The first gap of a non-separable three-dimensional optical lattice, without searching the zone

An atom in the infinite continuum has H = −(∂x² + ∂y² + ∂z²) + V, of period 2π in each coordinate, with

V = −2 C₁ − 2.5 C₂ − 2 C₃ + 3 C₄ + 3 C₅ − 3 C₆ + 2.5 C₇ − 1.5 C₈
C₁ = cos x
C₂ = cos y
C₃ = cos z
C₄ = cos 2x
C₅ = cos y cos z
C₆ = cos 2z
C₇ = cos x cos y cos z
C₈ = cos y cos 2z

All quantities are dimensionless, and Eₙ(k) is the nth Bloch level. Bound Δ = min E₂(k) − max E₁(k).

Bounds are rounded outwards (lower ones down, upper ones up). Percentages and bounds on Δ come from the printed numbers.

First compare with separable potentials. For factors in [−1, 1], a product falls short of 1 by at most the sum of their shortfalls, and is at most the mean of their squares. Both bounds are exact at the origin:

−1 + cos y + cos z ≤ C₅ ≤ 1/2 + (1/4) cos 2y + (1/4) cos 2z
−2 + cos x + cos y + cos z ≤ C₇ ≤ 1/2 + (1/6) cos 2x + (1/6) cos 2y + (1/6) cos 2z
−1 + cos y + cos 2z ≤ C₈ ≤ 1/2 + (1/4) cos 2y + (1/4) cos 4z
V ≥ V₋ = −8.75 + 0.5 cos x + 3 cos 2x + 3 cos y − 0.375 cos 2y + 3.5 cos z − 3 cos 2z − 0.375 cos 4z
V ≤ V₊ = 4.25 − 2 cos x + (41/12) cos 2x − 4 cos y + (7/6) cos 2y − 2 cos z − (10/3) cos 2z

Their bands are sums of one-dimensional bands, whose edges are periodic or antiperiodic levels. Leaving out the constants:

axis | V₋: band 1 starts above | V₋: band 2 starts above | V₊: band 1 ends below
x | −0.956 | −0.825 | −1.391
y | −2.004 | 0.424 | −2.203
z | −4.018 | 0.718 | −2.812

So E₁ ≤ 4.25 − 1.391 − 2.203 − 2.812 = −2.156 and, exciting along x, E₂ ≥ −8.75 − 0.825 − 2.004 − 4.018 = −15.597. These bounds overlap, so they don't decide whether there is a gap.

Next put walls at x, y, z = ±π. Every Bloch state is allowed by free (Neumann) walls, and every state within hard (Dirichlet) walls obeys any Bloch condition. So at all k, E₂ is at least the second free level N₂, and E₁ at most the first hard level D₁. The box's states separate by parity. Term by term V ≥ −(2×1 + 2.5×1 + 2×1 + 3×1 + 3×1 + 3×1 + 2.5×1 + 1.5×1) = −19.5, and subdividing the cell proves V ≥ v = −11.9.

The factor cosⁿ(x/2) vanishes on the walls, and has ⟨−∂x²⟩ = n²/(8n − 4) and ⟨cos hx⟩ = n!²/[(n − h)!(n + h)!]. The product with n = 1, 1 and 8 has kinetic energy 1/4 + 1/4 + 16/15, and ⟨C₁⟩ = 1/2, ⟨C₂⟩ = 1/2, ⟨C₃⟩ = 8/9, ⟨C₄⟩ = 0, ⟨C₅⟩ = 4/9, ⟨C₆⟩ = 28/45, ⟨C₇⟩ = 2/9 and ⟨C₈⟩ = 14/45. So D₁ ≤ −2.905.

N₂ is the least of the second all-even free level and the other parities' lowest ones.

In large bases of sines and cosines, Ritz's method and a Schur complement, with V ≥ −11.9 on the omitted functions, give:

walls | first function | its energy | lowest level | second level
free | 1 | 0 | [−5.511, −5.510] | [−3.972, −3.971]
free | sin(z/2) | 1.25 | [−5.510, −5.509] | –
free | sin(y/2) | 1.5 | [−3.633, −3.632] | –
free | sin(x/2) | 1.25 | [−4.821, −4.820] | –
free | sin(y/2) sin(z/2) | 3.5 | [−1.981, −1.980] | –
free | sin(x/2) sin(z/2) | 2.5 | [−4.820, −4.819] | –
free | sin(x/2) sin(y/2) | 2.75 | [−3.135, −3.134] | –
free | sin(x/2) sin(y/2) sin(z/2) | 4.4375 | [−1.432, −1.431] | –
hard | cos(x/2) cos(y/2) cos(z/2) | −1.4375 | [−3.748, −3.747] | –

So N₂ ≥ −5.510, from the sin(z/2) level, D₁ ≤ −3.747, and Δ ≥ −1.763. Conversely, E₂ ≤ −4.820 at k = (1/2, 0, 0) and E₁ ≥ −5.507 at (1/2, 1/2, 1/2), so Δ ≤ 0.687. Here the bound on D₁ is 1.760 above that on E₁ and the bound on N₂ is 0.690 below that on E₂. Smaller bases, with at least one function for each level, fall short of that upper bound on Δ as follows.

kinetic energy up to | free functions | N₂ ≥ | D₁ ≤ | Δ ≥ | relative shortfall | time
1 | 11 | −11.65 | −1.43 | −10.22 | 1588% | 33 ms
2.5 | 35 | −10.27 | −1.43 | −8.84 | 1387% | 86 ms
5 | 78 | −8.55 | −2.91 | −5.64 | 921% | 38 ms
10 | 184 | −6.09 | −3.61 | −2.48 | 461% | 67 ms
20 | 471 | −5.53 | −3.73 | −1.80 | 362% | 0.1 s
40 | 1250 | −5.51 | −3.74 | −1.77 | 358% | 2.0 s

Moving one pair of walls to 0 and 2π gives N₂ ≥ −5.51 and D₁ ≤ −3.656 for x; N₂ ≥ −5.511 and D₁ ≤ −3.622 for y; N₂ ≥ −4.821 and D₁ ≤ −5.506 for z. The best of these proves Δ ≥ 0.685.